The order of the low levels of FBe¹¹⁺ at R = 0.3 bohr

Two electrons move in the continuum around fixed nuclei: F and Be are a distance R apart, where R = 0.3. In atomic units Ĥ = h₁ + h₂ + 1/r₁₂, with h = −∇²/2 − 9/r_F − 4/r_Be. Energies omit the nuclear repulsion, 36/0.3 = 120. The point group is C∞v, of whose rotations about the z axis only multiples of 45° are used to sort the states. Levels are numbered 1¹Σ⁺, 2¹Σ⁺, … in each sector. How much of their order can be proved?

Bounds are rounded outwards (lower ones down, upper ones up). Gaps come from the printed numbers.

The states of h below −7.1 are counted by the eigenvalues above 1 of its Birman–Schwinger kernel. Expanding that in 1300 Sturmians, with a bound on the rest, shows that eigenvalue number 15 is at most 0.891, so there are only 14: 6×σ + 3×π + δ. Gaussian orbitals |i⟩ approximate those, and 4×σ + 3×π + δ more allow for correlation. Bounds on their residuals prove h ≥ Σ eᵢ|i⟩⟨i| − 7.1(1 − P), where P projects on all 26. These are the main ones used below, with their radius about the centre of charge, their mean inverse distance from each kind of centre (which shows where they sit) and their e:

orbital | √⟨r²⟩ | ⟨1/r_F⟩ | ⟨1/r_Be⟩ | e
1σ | 0.202 | 8.88 | 3.70 | −54.335
2σ | 0.374 | 3.54 | 5.04 | −25.466
1π | 0.481 | 2.73 | 2.39 | −18.643
3σ | 0.631 | 2.54 | 1.74 | −16.451
4σ | 0.95 | 1.49 | 1.78 | −10.321
5σ | 0.82 | 1.58 | 1.64 | −9.853
2π | 0.85 | 1.47 | 1.50 | −9.533
1δ | 0.90 | 1.36 | 1.32 | −9.062
3π | 1.1 | 1.29 | 1.18 | −8.649

Without repulsion a configuration has its bare energy, the sum of its e. A state with an electron outside P is only known to lie above −54.335 − 7.1 = −61.435, a ceiling on every bound from these orbitals. Bazley's projection restores part of the repulsion: by Cauchy–Schwarz, 1/r₁₂ is at least the operator that is (Q r₁₂ Q)⁻¹ on a set Q of configurations and 0 elsewhere, so that replacement lowers every level. Here Q holds all 676 products, and the true Ĥ in the same space gives upper bounds (5.9 s). Each gap is relative to the level's distance below the one-electron ion at −54.331.

level | leading configuration (uncertified) | its bare energy | lower | upper | gap
1¹Σ⁺ | (1σ)² over 99% | −54.335 − 54.335 = −108.670 | −103.650 | −103.209 | 0.90%
1³Σ⁺ | 1σ 2σ over 99% | −54.335 − 25.466 = −79.801 | −77.231 | −77.182 | 0.21%
2¹Σ⁺ | 1σ 2σ 99% | −54.335 − 25.466 = −79.801 | −76.481 | −76.244 | 1.1%
1³Π | 1σ 1π over 99% | −54.335 − 18.643 = −72.978 | −70.661 | −70.624 | 0.23%
1¹Π | 1σ 1π 99% | −54.335 − 18.643 = −72.978 | −70.337 | −70.228 | 0.69%
2³Σ⁺ | 1σ 3σ over 99% | −54.335 − 16.451 = −70.786 | −68.885 | −68.851 | 0.23%
3¹Σ⁺ | 1σ 3σ 99% | −54.335 − 16.451 = −70.786 | −68.598 | −68.475 | 0.87%
3³Σ⁺ | 1σ 4σ 99% | −54.335 − 10.321 = −64.656 | −63.399 | −63.341 | 0.64%
4¹Σ⁺ | 1σ 4σ 99% | −54.335 − 10.321 = −64.656 | −63.293 | −63.176 | 1.3%
4³Σ⁺ | 1σ 5σ 99% | −54.335 − 9.853 = −64.188 | −62.767 | −62.666 | 1.2%
5¹Σ⁺ | 1σ 5σ over 99% | −54.335 − 9.853 = −64.188 | −62.738 | −62.621 | 1.4%
2³Π | 1σ 2π over 99% | −54.335 − 9.533 = −63.868 | −62.515 | −62.433 | 1.0%
2¹Π | 1σ 2π over 99% | −54.335 − 9.533 = −63.868 | −62.497 | −62.405 | 1.1%
1³Δ | 1σ 1δ over 99% | −54.335 − 9.062 = −63.397 | −62.125 | −62.050 | 0.97%
1¹Δ | 1σ 1δ over 99% | −54.335 − 9.062 = −63.397 | −62.117 | −62.039 | 1.0%
3³Π | 1σ 3π 99% | −54.335 − 8.649 = −62.984 | −61.833 | −61.790 | 0.58%
3¹Π | 1σ 3π 98% | −54.335 − 8.649 = −62.984 | −61.756 | −61.680 | 1.0%

The same calculation puts every other level at −61.435 or above, so exactly 5·1 + 4·2 + 4·3 + 4·6 = 49 states lie lower, counting each level's spin and spatial degeneracy. The proved order is 1¹Σ⁺ < 1³Σ⁺ < 2¹Σ⁺ < 1³Π < 1¹Π < 2³Σ⁺ < 3¹Σ⁺ < 3³Σ⁺ < 4¹Σ⁺ < {4³Σ⁺, 5¹Σ⁺} < {2³Π, 2¹Π} < {1³Δ, 1¹Δ} < 3³Π < 3¹Π, with overlapping enclosures in braces.

Separate Temple–Lehmann bounds with correlated Gaussians narrow 1¹Σ⁺ to [−103.22173, −103.221615], 1³Σ⁺ to [−77.187692, −77.186988], 2¹Σ⁺ to [−76.26090, −76.26020], 1³Π to [−70.62872, −70.62745] and 3¹Σ⁺ to [−68.4959, −68.4947].

Where one configuration makes up at least half of both a triplet and a singlet of the same symmetry, the best of these enclosures test Hund's rule. The means are those of the pure configuration in each spin:

configuration | levels | ⟨r₁₂⟩ | ⟨1/r₁₂⟩ | singlet − triplet | lower level
1σ 2σ | 1³Σ⁺, 2¹Σ⁺ | 0.442, 0.380 | 2.64, 3.65 | [0.926088, 0.927492] | triplet
1σ 1π | 1³Π, 1¹Π | 0.497, 0.458 | 2.40, 2.87 | [0.29045, 0.40072] | triplet
1σ 3σ | 2³Σ⁺, 3¹Σ⁺ | 0.600, 0.587 | 1.96, 2.39 | [0.3551, 0.3903] | triplet
1σ 4σ | 3³Σ⁺, 4¹Σ⁺ | 0.929, 0.925 | 1.32, 1.47 | [0.048, 0.223] | triplet
1σ 5σ | 4³Σ⁺, 5¹Σ⁺ | 0.789, 0.786 | 1.53, 1.59 | [−0.072, 0.146] | undecided
1σ 2π | 2³Π, 2¹Π | 0.822, 0.821 | 1.45, 1.48 | [−0.064, 0.110] | undecided
1σ 1δ | 1³Δ, 1¹Δ | 0.864, 0.863 | 1.36, 1.37 | [−0.067, 0.086] | undecided
1σ 3π | 3³Π, 3¹Π | 1.06, 1.05 | 1.20, 1.31 | [0.034, 0.153] | triplet